A two-dimensional donor in a disc with a magnetic field and a Robin wall: local-energy bounds

In effective atomic units, H = ½(−i∇ + A)² − 1/r acts in the 2D continuum region r < 0.5, with ∂ψ/∂r = −2ψ at r = 0.5. The vector potential A_φ = 4r describes a uniform field B = 8. States go as e^(imφ). Bound E, the lowest level with m = 0, from both sides. Levels are counted within that sector.

Bounds are rounded outwards (lower ones down, upper ones up). Gaps come from the printed numbers.

Here ½(m/r + A_φ)² = 8r².

Put r = ½x and write the radial function as f(x). On 0 < x < 1,
  Hf = [−2x f″ − 2f′ − (2 − 2x³)f]/x.
The boundary condition is f′(1) = −f(1). If f > 0 inside, E lies between the extremes of the local energy e = Hf/f (Barta). For e to stay finite, f needs f′(0) = −f(0) (the cusp).

Degree 2 allows:
  f = 3 − 3x + x²,
  f′ = −3 + 2x,
  f″ = 2,
  x·Hf = −2x − 2x² + 6x³ − 6x⁴ + 2x⁵,
  e = (−2 − 2x + 6x² − 6x³ + 2x⁴)/(3 − 3x + x²).
Expand both polynomials in x^j(1 − x)^(4 − j):
j | numerator | denominator | ratio
0 | −2 | 3 | −0.67
1 | −10 | 9 | −1.11
2 | −12 | 10 | −1.20
3 | −8 | 5 | −1.60
4 | −2 | 1 | −2.00
The denominators are positive, so f has no other zero and e is a weighted mean of the ratios. Rows 4 and 0, rounded outwards, prove −2.00 ≤ E ≤ −0.66.

Degree 6 does better:
  f = 1044 − 1044x + 429x² − 121x³ + 86x⁴ − 42x⁵ + 9x⁶,
  f′ = −1044 + 858x − 363x² + 344x³ − 210x⁴ + 54x⁵,
  f″ = 858 − 726x + 1032x² − 840x³ + 270x⁴,
  x·Hf = −1344x + 1320x² − 422x³ − 160x⁴ + 294x⁵ − 260x⁶ + 172x⁷ − 84x⁸ + 18x⁹,
  e = (−1344 + 1320x − 422x² − 160x³ + 294x⁴ − 260x⁵ + 172x⁶ − 84x⁷ + 18x⁸)/(1044 − 1044x + 429x² − 121x³ + 86x⁴ − 42x⁵ + 9x⁶).
Expand both polynomials in x^j(1 − x)^(8 − j):
j | numerator | denominator | ratio
0 | −1344 | 1044 | −1.28736
1 | −9432 | 7308 | −1.29064
2 | −28814 | 22353 | −1.28904
3 | −50236 | 38993 | −1.28833
4 | −54716 | 42456 | −1.28877
5 | −38188 | 29596 | −1.29031
6 | −16686 | 12932 | −1.29029
7 | −4188 | 3249 | −1.28901
8 | −466 | 361 | −1.29086
Rows 8 and 0, rounded outwards, prove −1.29086 ≤ E ≤ −1.28735.

The next level in the sector is Δ ≈ 27.3 higher. Polynomials fitted to flatten e about a numerical solution's energy, checked exactly, give:
degree | lower | upper | gap/Δ | seconds
4 | −1.326 | −1.242 | 0.0031 | 0.007
6 | −1.28972 | −1.28915 | 2.1e-5 | 0.009
8 | −1.2894410 | −1.2894348 | 2.3e-7 | 0.01

At E ≈ −1.289 the eigenfunction's series begins 1 − x + 0.411x² − 0.117x³ + 0.0864x⁴ − 0.0465x⁵, and f/1044 begins 1 − x + 0.411x² − 0.116x³ + 0.0824x⁴ − 0.0402x⁵. The printed f of degree 6 has ⟨r⟩ ≈ 0.2671, against 0.2671 for the eigenfunction (both uncertified). Its bounds are 1.3e-4 Δ apart, while its mean energy agrees with E to 1e-8 Δ.

The sector's lowest level of H + g/r is concave in g, with slope ⟨1/r⟩. Local-energy bounds put it above −0.700 at g = 0.1, above −1.897 at g = −0.1 and below −1.289 at g = 0. The two chords give 5.89 ≤ ⟨1/r⟩ ≤ 6.08.